Diamagnetism and the Landau bound combined

A particle in the plane has H = Π² + V, where Π = p − A and ħ = 2m = 1. The field curl A is B = 3r/2 + 1, and V = r⁴/2 + 2r². Enclose its lowest energy E₀ over all angular momenta.

Bounds are rounded outwards (lower ones down, upper ones up). Gaps and percentages come from the rounded numbers as printed.

As [Π₁, Π₂] = iB, Π² − B is a square. By the diamagnetic inequality also Π² ≥ div W − W² for any radial field W, with div W = W′ + W/r. Mixing them in shares θ and 1 − θ gives H ≥ U = V + θB + (1 − θ)(div W − W²).

θ = 1 has U = r⁴/2 + 2r² + 3r/2 + 1, and so E₀ ≥ 1.

θ = 0 with W = r²/10 + 8r/5 has
  U = r⁴/2 + 2r² + (−r⁴/100 − 8r³/25 − 64r²/25 + 3r/10 + 16/5) = 49r⁴/100 − 8r³/25 − 14r²/25 + 3r/10 + 16/5
  U − 77/25 = r(r − 1)²(49r/100 + 33/50) + (27/100)(r − 2/3)² ≥ 0
so E₀ ≥ 77/25 = 3.08.

θ = 1/4 with W = 2r has
  U = r⁴/2 + 2r² + (1/4)(3r/2 + 1) + (3/4)(4 − 4r²) = r⁴/2 − r² + 3r/8 + 13/4
  U − 31/10 = r⁴/2 − r² + 3r/8 + 3/20 = r(r − 7/8)²(r/2 + 7/8) + (19/128)(r − 1)² + r/512 + 1/640 ≥ 0
so E₀ ≥ 31/10 = 3.1.

Upper bound. Take A azimuthal, of size r²/2 + r/2. Radial states see the potential 3r⁴/4 + r³/2 + 9r²/4. The state ψ = e^(−a²r²/2) has ⟨rⁿ⁺²⟩/⟨rⁿ⟩ = (n + 2)/(2a²) and ⟨r⟩ = √π/(2a), and kinetic energy a². So ⟨H⟩ = a² + 3/(2a⁴) + 3√π/(8a³) + 9/(4a²), which has a minimum near a = 1.45, and a = 3/2 gives E₀ ≤ 9/4 + 8/27 + √π/9 + 1 = 383/108 + √π/9 < 3.744.

So 3.100 ≤ E₀ ≤ 3.744, a gap of 25% of ⟨Π²⟩ (2.53). Numerically (uncertified) E₀ ≈ 3.7208. On the same scale the lower bounds 1.000, 3.080 and 3.100 miss it by 108%, 25% and 25%, and the upper by 0.92%.